Bounding an observable with 2-RDM conditions: 8 electrons in 7 orbitals of the triplet [N]C=CO with its N–C2 bond stretched to 1.80 Å

The triplet C₂H₃NO (SMILES [N]C=CO, with its heavy atoms numbered from the left), with its N–C2 bond stretched from 1.26 to 1.80 Å. It lies in the xy plane. Bond lengths in Å: C2–C3 1.40; C2–H5 1.10. We keep 8 electrons in 7 atom-centred combinations of ROHF/cc-pVDZ orbitals of the triplet, and freeze the other 22. They are 1 = sp(C2→H5), 2 = s(H5), 3 = s(N), 4 = pz(C2), 5 = pz(C3), 6 = p(N), 7 = pz(N).

H = Σ h_pq E_pq + ½ Σ (pq|rs)(E_pq E_rs − δ_qr E_ps), where E_pq = a_p†a_q + b_p†b_q, and a and b annihilate up and down electrons. Our bounds are for this finite model, defined by these rounded integrals, with h_pq = h_qp, (pq|rs) = (qp|rs) = (rs|pq) and all others zero. Repulsion integrals under 2 were replaced by their mean field. All energies are in millihartree.
h11 = −2937, h22 = −2286, h33 = −3640, h44 = −2674, h55 = −1876, h66 = −3256, h77 = −3258, h12 = −411, h13 = 13, h16 = −26, h23 = −21, h26 = 2, h36 = −19, h45 = −130, h47 = −24, h57 = −6
(11|11) = 824, (11|22) = 503, (11|33) = 242, (11|44) = 596, (11|55) = 306, (11|66) = 266, (11|77) = 263, (22|22) = 791, (22|33) = 187, (22|44) = 370, (22|55) = 231, (22|66) = 203, (22|77) = 200, (33|33) = 727, (33|44) = 243, (33|55) = 168, (33|66) = 660, (33|77) = 665, (44|44) = 581, (44|55) = 326, (44|66) = 264, (44|77) = 266, (55|55) = 606, (55|66) = 180, (55|77) = 179, (66|66) = 696, (66|77) = 630, (77|77) = 706
(12|12) = 15, (14|14) = 69, (15|15) = 2, (24|24) = 5, (36|36) = 126, (37|37) = 127, (45|45) = 7, (47|47) = 2, (67|67) = 35
(11|12) = 5, (11|16) = −14, (11|23) = −4, (11|36) = 7, (11|45) = −13, (11|47) = −9, (22|12) = 22, (22|16) = −7, (22|23) = −5, (22|36) = 10, (22|47) = −5, (33|12) = −3, (33|16) = −3, (33|26) = 4, (33|36) = −2, (33|45) = −2, (33|47) = −10, (33|57) = 3, (44|12) = −9, (44|16) = −7, (44|23) = −3, (44|45) = −6, (44|47) = −6, (55|12) = −4, (55|13) = 2, (55|16) = −3, (55|26) = −2, (55|36) = −7, (55|45) = −10, (55|47) = −3, (55|57) = 2, (66|12) = −3, (66|13) = −3, (66|23) = 2, (66|26) = 4, (66|36) = 3, (66|45) = −2, (66|47) = −6, (66|57) = 3, (77|12) = −3, (77|13) = −3, (77|23) = 2, (77|26) = 3, (77|45) = −2, (77|47) = −7, (77|57) = 3
(12|36) = 2, (13|36) = −2, (14|15) = −6, (14|17) = −3, (14|24) = 4, (14|34) = −2, (14|37) = 5, (16|36) = −2, (17|37) = −2, (24|37) = 2, (26|36) = 2, (27|37) = 2, (34|37) = −5

We want two-sided bounds on A = d2, the probability that s(H5) is doubly occupied, in the lowest triplet. Which conditions matter for it? The variational 2-RDM (two-electron reduced density matrix) lower bound, or bootstrap, is a semidefinite program. Its unknowns are the one- and two-body moments (expectation values), and it minimizes ⟨H⟩ under conditions that the true state meets. The moments that it finds, the minimizer, need not be those of any state. They can be taken real, and averaged over spin rotations and the changes of orbitals' signs that leave H unchanged. For an open shell, averaging over rotations makes the program smaller but the bound weaker. We start with the sum rules ⟨N⟩ = 8, ⟨E_pq N⟩ = 8⟨E_pq⟩ and ⟨S²⟩ = 2, and with ⟨O†O⟩ ≥ 0 for every O that removes two electrons (the P condition), adds two (Q) or moves one (G). To bound A, we minimize ⟨A⟩ or ⟨−A⟩ instead, with the ceiling ⟨H⟩ ≤ −14983.48, which is just above the energy of the trial state. At each step we try further conditions, going on to larger ones, up to a limit, if none gains much. We shortlist them by their results, and from that list keep the cheapest that narrows the range at least half as much as the best. Tables also give the gain in the energy bound.

For orbital 1, say, α1 = a1†a1, β1 = b1†b1, α1′ = 1 − α1, n1 = E11, m1 = 2 − n1, q1 = n1 − 1, S1 is its spin, and s1 and d1 project on single and double occupation. A configuration lists the number of electrons in each orbital. We compare with a trial state, here the lowest triplet eigenvector, at −14983.485. Its main configurations, with their weights rounded down, are 1121111 37.6%, 2021111 18.2%, 1122011 12.7%, 0221111 9.3%, 1120211 5.4%, 2022011 5.3%. Numbers are computed in floating point unless they are called proved. Proved bounds are rounded outwards. Unproved energies and gains can be off by 1 in their last digit, as we round them so that they add up. Working uses the printed numbers, an expectation value given without working uses the unrounded moments, and a 0 may be a small number rounded.

The trial state has ⟨A⟩ = 0.1480. Adding λA to H, made Hermitian, would change its energy by λ⟨A⟩ − ½χλ² to second order, with χ = 0.206 per hartree. So actual states with a small extra energy g can shift ⟨A⟩ by about √(2χg). P, Q and G bound the energy by −14987.865, which is g = 4.385 below the ceiling, and that suggests a range of ±0.0425. Diagonalizing H + λA for all λ shows that actual triplet states within that g shift it by −0.0399 and +0.0449 at most.

Step 1. The range is 0.1048 to 0.1890, a width of 0.0842. We always look at the end that is further from the trial state's value. Here that is the lower end, the minimizer of ⟨A⟩. We show a few of the moments, rounded, in units of 10⁻⁴. We mostly pick ones that differ a lot from the trial state's, or that A or a test below depends on.
moment | meaning | trial state | minimizer
d2 | s(H5) doubly occupied | 1480 | 1048
q1 | excess electrons in sp(C2→H5) | 1299 | 1969
q2 | excess electrons in s(H5) | −1280 | −1965
q4q7 | excess electrons in pz(C2) times excess electrons in pz(N) | −159 | −234
S4·S7 | spin correlation of pz(C2) and pz(N) | −430 | −841
S5·S6 | spin correlation of pz(C3) and p(N) | 234 | 489
E74 | an electron from pz(C2) to pz(N) | 1656 | 1969
Against the trial state, the minimizer changes the terms of H that move no electrons by −15.40. Among the others, it saves most on moving an electron from pz(C2) to pz(N) (−4.36), then an electron from sp(C2→H5) to p(N) (−2.33).

In the first two steps we search separately for broken equations ⟨[H, E_pq]⟩ = 0, and may reserve a numbered test for one of them, even if other kinds of test promise more. To find the other numbered tests, we scan thousands of simple inequalities at the minimizer, and pick a few that it breaks, favouring short ones with a large estimated gain.

(1) An eigenstate's energy doesn't change to first order when sp(C2→H5) is rotated into s(H5), so ⟨[H, E21]⟩ = 0. We write out the commutator's largest terms, with the moments as plain numbers, and add the others last.
⟨[H, E21]⟩ = ⟨−177 E21 + 291 E21m1 + 258 E21n2 − 424.5 q1 + 424.5 q2 − 64 E41E24 − 226 E21q4 + …⟩ = −177(0.9441) + 291(0.3501) + 258(0.3502) − 424.5(0.1969) + 424.5(−0.1965) − 64(−0.5087) − 226(0.0981) + 48.28 ≈ −83.21, which is impossible.

(2) An odd number of electrons in pz(C2), pz(C3) and pz(N) leaves a net spin. With Y = q4 + q5 + q7 and T = S4 + S5 + S7, Y + 2Tz is odd, so its square is at least 1, and averaging over rotations gives 3Y² + 4T² ≥ 3.
⟨Y²⟩ = ⟨3 − s4 − s5 − s7 + 2 q4q5 + 2 q4q7 + 2 q5q7⟩ = 30000 − 6729 − 6848 − 9657 + 2(−3046) + 2(−234) + 2(−95) = 16
⟨T²⟩ = ⟨¾ s4 + ¾ s5 + ¾ s7 + 2 S4·S5 + 2 S4·S7 + 2 S5·S7⟩ = ¾(6729) + ¾(6848) + ¾(9657) + 2(−4901) + 2(−841) + 2(546) = 7033.5
⟨3Y² + 4T² − 3⟩ = 3(16) + 4(7033.5) − 30000 = −1818, which is impossible. The trial state gives 141.

Erdahl's T2 condition is ⟨O†O + OO†⟩ ≥ 0 for any sum O of products of a creator followed by two annihilators. The three-body terms cancel.
(3) This tests the spins and occupations of pz(C2), pz(C3) and p(N) with the T2 operators u = E65a4 and v = E64a5, writing (u,v) for ⟨u†v + vu†⟩.
(u,u) = ⟨½ + ½ q4q5 − ½ q4q6 − ½ q5q6 − 2 S5·S6⟩ = 5000 + ½(−3046) − ½(64) − ½(−17) − 2(489) = 2475.5
(v,v) = ⟨½ + ½ q4q5 − ½ q4q6 − ½ q5q6 − 2 S4·S6⟩ = 5000 + ½(−3046) − ½(64) − ½(−17) − 2(−130) = 3713.5
(u,v) = ⟨−¼ − ¼ q4q5 + ¼ q4q6 + ¼ q5q6 − S4·S5 + S4·S6 + S5·S6⟩ = −2500 − ¼(−3046) + ¼(64) + ¼(−17) − (−4901) + (−130) + 489 ≈ 3533
For O = 5u − 4v, (O,O) = 25(2475.5) + 16(3713.5) − 40(3533) = −20016.5, which is impossible. The trial state gives 3630.

T1 is like T2, but for products of three annihilators. Braces limit O to some orbitals. Three sets in braces give the orbitals for each of O's three factors. We can ask that a few orbitals have a positive reduced density matrix, with only the electron numbers and spins that the other orbitals can complete. Its higher moments are new unknowns, shared with any other condition on those orbitals. The Brillouin conditions are ⟨[H, E_pq]⟩ = 0, which holds in any eigenstate.
A condition's cost is its number of Lagrange multipliers: one for an equation or inequality, and r(r + 1)/2 for each spin block with r rows, which makes 3724 for P, Q and G.
To search for good orbitals for a type of condition, we estimate the gains of many choices for the end that we look at, solve with up to three of the most promising, and list the best for that end. Other candidates may just take the orbitals of a numbered test. In all we solve with 11 conditions, and list 8.
condition | cost | energy gain | least ⟨A⟩ | greatest ⟨A⟩ | width
(1) alone | 1 | 0.000 | 0.1217 | 0.1683 | 0.0466
(2) alone | 1 | 0.152 | 0.1054 | 0.1882 | 0.0828
T2 on {6}†{4}{5,7} | 13 | 0.308 | 0.1059 | 0.1873 | 0.0814
Brillouin conditions | 21 | 0.000 | 0.1225 | 0.1675 | 0.0450
density matrix of {4,5,7} | 104 | 0.651 | 0.1084 | 0.1861 | 0.0777
T2 on {4,5,6} | 423 | 0.275 | 0.1058 | 0.1875 | 0.0817
T1 on {1,2,4,5,6} | 875 | 1.113 | 0.1119 | 0.1851 | 0.0732
density matrix of {4,5,6,7} | 878 | 1.193 | 0.1112 | 0.1830 | 0.0718
The Brillouin conditions close 0% of the energy gap, but 47% of the range. We keep (1) alone.

Step 2. We look at the lower end, the minimizer of ⟨A⟩.
moment | meaning | trial state | minimizer
d2 | s(H5) doubly occupied | 1480 | 1217
S4·S7 | spin correlation of pz(C2) and pz(N) | −430 | −856
S5·S6 | spin correlation of pz(C3) and p(N) | 234 | 504
E74 | an electron from pz(C2) to pz(N) | 1656 | 1995
E45E74 | electrons from pz(C3) to pz(C2) and from pz(C2) to pz(N) | 1363 | 1693

(4) This tests the amplitude for moving an electron from pz(C3) to pz(N) with the T1 operators u = a4a5b6, v = a4b6a7 and w = a4a6b7.
(u,u) = ⟨α4α5β6 + α4′α5′β6′⟩ = ⟨¼ + ¼ q4q5 + ¼ q4q6 + ¼ q5q6 + ⅓ S4·S5 − ⅓ S4·S6 − ⅓ S5·S6⟩ = 10
(v,v) = ⟨α4β6α7 + α4′β6′α7′⟩ = ⟨¼ + ¼ q4q6 + ¼ q4q7 + ¼ q6q7 − ⅓ S4·S6 + ⅓ S4·S7 − ⅓ S6·S7⟩ = 1423
(w,w) = ⟨α4α6β7 + α4′α6′β7′⟩ = ⟨¼ + ¼ q4q6 + ¼ q4q7 + ¼ q6q7 + ⅓ S4·S6 − ⅓ S4·S7 − ⅓ S6·S7⟩ = 1881
(u,v) = ⟨a7†a5 − a7†a5α4 − a7†a5β6⟩ = ⟨−⅙ E75q4 − ⅓ E75q6 + ⅙ E45E74 − ⅙ E65E76⟩ = 328
(u,w) = ⟨a6†b7†b6a5⟩ = ⟨⅙ E75 + ⅙ E75q6 + ⅓ E65E76⟩ = 278
(v,w) = ⟨−a6†b7†b6a7⟩ = ⟨⅔ S6·S7⟩ = 1581
For O = 4u − 2v + w, (O,O) = 16(10) + 4(1423) + 1881 − 16(328) + 8(278) − 4(1581) = −1615, which is impossible. The trial state gives 471.

(5) While p(N) holds one electron, the other orbitals have spin ½ or 3/2, to make 1 in all. Then S6·S = ½(S² + S6² − (S − S6)²) is 1 or −½. So S6·S ≤ s6.
⟨S6·S⟩ = ⟨¾ s6 + S1·S6 + S2·S6 + S3·S6 + S4·S6 + S5·S6 + S6·S7⟩ = ¾(9897) + (−163) + 122 + 1 + (−169) + 504 + 2371 ≈ 10089
⟨s6 − S6·S⟩ = 9897 − 10089 = −192, which is impossible. The trial state gives 1.7.

T2′ extends T2 by letting each of its two squares add its own single annihilators, on any of the same orbitals, to O. A triangle inequality says that the probabilities of an occupation pattern on three spin orbitals and of its opposite have a nonnegative sum.
We solve with 15 conditions, and list 10.
condition | cost | energy gain | least ⟨A⟩ | greatest ⟨A⟩ | width
(5) alone | 1 | 0.190 | 0.1220 | 0.1677 | 0.0457
(5) for every choice of orbitals | 7 | 0.190 | 0.1220 | 0.1677 | 0.0457
T1 on {4}{6}{5,7} | 13 | 0.317 | 0.1223 | 0.1676 | 0.0453
Brillouin conditions | 21 | 0.000 | 0.1225 | 0.1675 | 0.0450
T1 on {4,5,6,7} | 220 | 0.700 | 0.1240 | 0.1664 | 0.0424
T2 on {1,2,6}†{4,5}{4,5,7} | 345 | 1.110 | 0.1254 | 0.1657 | 0.0403
T2′ on {4,5,7} | 606 | 0.548 | 0.1237 | 0.1672 | 0.0435
all triangle inequalities | 728 | 0.302 | 0.1222 | 0.1677 | 0.0455
T2′ on {4,5,7}†{1,2,6}{1,2,6} | 825 | 0.957 | 0.1264 | 0.1673 | 0.0409
T1 on {1,4}{1,2,5,6}{2,4,5,6,7} | 1264 | 2.275 | 0.1311 | 0.1637 | 0.0326
The Brillouin conditions close 0% of the energy gap, and 3% of the range. We keep T1 on {1,4}{1,2,5,6}{2,4,5,6,7}.

Step 3. We look at the lower end, the minimizer of ⟨A⟩.
moment | meaning | trial state | minimizer
d2 | s(H5) doubly occupied | 1480 | 1311
S1·S2 | spin correlation of sp(C2→H5) and s(H5) | −4284 | −4517
E74 | an electron from pz(C2) to pz(N) | 1656 | 1821
E54q6 | an electron from pz(C2) to pz(C3), times excess electrons in p(N) | −8 | 57
E75q4 | an electron from pz(C3) to pz(N), times excess electrons in pz(C2) | −675 | −762

(6) This tests the amplitude for moving an electron from pz(C2) to pz(C3) with the T2 operators u = E46a6, v = E56a6 and w = E76a6.
(u,u) = ⟨½ − ½ s6 − ½ q4q6⟩ = 5000 − ½(9930) − ½(23) = 23.5
(v,v) = ⟨½ − ½ s6 − ½ q5q6⟩ = 5000 − ½(9930) − ½(−3) = 36.5
(w,w) = ⟨½ − ½ s6 − ½ q6q7⟩ = 5000 − ½(9930) − ½(−18) = 44
(u,v) = ⟨−½ E54q6⟩ = −½(57) = −28.5
(u,w) = ⟨−½ E74q6⟩ = −½(−42) = 21
(v,w) = ⟨−½ E75q6⟩ = −½(−24) = 12
For O = 3u + 2v − 2w, (O,O) = 9(23.5) + 4(36.5) + 4(44) + 12(−28.5) − 12(21) − 8(12) = −156.5, which is impossible. The trial state gives 410.

(7) This tests the amplitude for moving an electron from pz(C3) to pz(N) with the T1 operators u = a4b4a5, v = a4a7b7 and w = a4b4a7.
(u,u) = ⟨α4β4α5 + α4′β4′α5′⟩ = ⟨½ − ½ s4 + ½ q4q5⟩ = 5000 − ½(6695) + ½(−3109) = 98
(v,v) = ⟨α4α7β7 + α4′α7′β7′⟩ = ⟨½ − ½ s7 + ½ q4q7⟩ = 5000 − ½(9698) + ½(−199) = 51.5
(w,w) = ⟨α4β4α7 + α4′β4′α7′⟩ = ⟨½ − ½ s4 + ½ q4q7⟩ = 5000 − ½(6695) + ½(−199) = 1553
(u,v) = ⟨−a7†b7†b4a5⟩ = ⟨−½ E74E75⟩ = −½(−35) = 17.5
(u,w) = ⟨−a7†a5 + a7†a5α4 + a7†a5β4⟩ = ⟨½ E75q4⟩ = ½(−762) = −381
(v,w) = ⟨b7†b4 − b7†b4α4 − b7†b4α7⟩ = ⟨−½ E74n7 + ½ E74m4⟩ = −½(1172) + ½(861) = −155.5
For O = 10u + 5v + 3w, (O,O) = 100(98) + 25(51.5) + 9(1553) + 100(17.5) + 60(−381) + 30(−155.5) = −710.5, which is impossible. The trial state gives 637.

The stability condition is ⟨[O†, [H, O]]⟩ ≥ 0 for every combination O of the E_pq, which keeps N and S and so can't lower the energy.
We solve with 29 conditions, and list 10. From a long list like this one we also drop some at random, but never the best of all for that end.
condition | cost | energy gain | least ⟨A⟩ | greatest ⟨A⟩ | width
(6) alone | 1 | 0.000 | 0.1311 | 0.1637 | 0.0326
T1 on {4}{4,7}{5,7} | 16 | 0.035 | 0.1312 | 0.1636 | 0.0324
Brillouin conditions | 21 | 0.091 | 0.1318 | 0.1626 | 0.0308
(7) for every choice of orbitals | 210 | 0.025 | 0.1312 | 0.1636 | 0.0324
density matrix of {4,5,6,7} | 878 | 0.251 | 0.1323 | 0.1629 | 0.0306
stability condition | 1225 | 0.000 | 0.1311 | 0.1637 | 0.0326
T1 on {1,2,3,4,5,6} | 2695 | 0.596 | 0.1337 | 0.1612 | 0.0275
T2′ on {1,4,5,6,7}†{4,7}{1,5,6,7} | 4285 | 0.343 | 0.1329 | 0.1626 | 0.0297
all of T1 | 6958 | 1.257 | 0.1372 | 0.1578 | 0.0206
T2 on {2,4,5,6,7}†{1,4,7}{2,3,5,6,7} | 13070 | 0.660 | 0.1337 | 0.1604 | 0.0267
We keep all of T1.

In one more step we solve with 12 conditions, but the one that we would keep narrows the range by only 4%. We stop without it.

For comparison, we add whole conditions to P, Q and G in place of ours.
condition | cost | energy gap | width | width with the Brillouin conditions too
all of T1 | 6958 | 0.848 | 0.0374 | 0.0198
all of T2′ | 74781 | 0.077 | 0.0116 | 0.0061

For the member of the multiplet with Sz = S, which S₊ annihilates, instead of the average over rotations, P, Q and G alone would cost 10675 and leave an energy gap of 1.845.

For the conditions that we kept, the Lagrange multipliers write A and −A as constants plus terms with nonnegative expectation values (sum-of-squares certificates, too long to print). Rounding them and the trial state, checking in exact arithmetic and rounding the result outwards proves 0.1372 ≤ ⟨A⟩ ≤ 0.1578.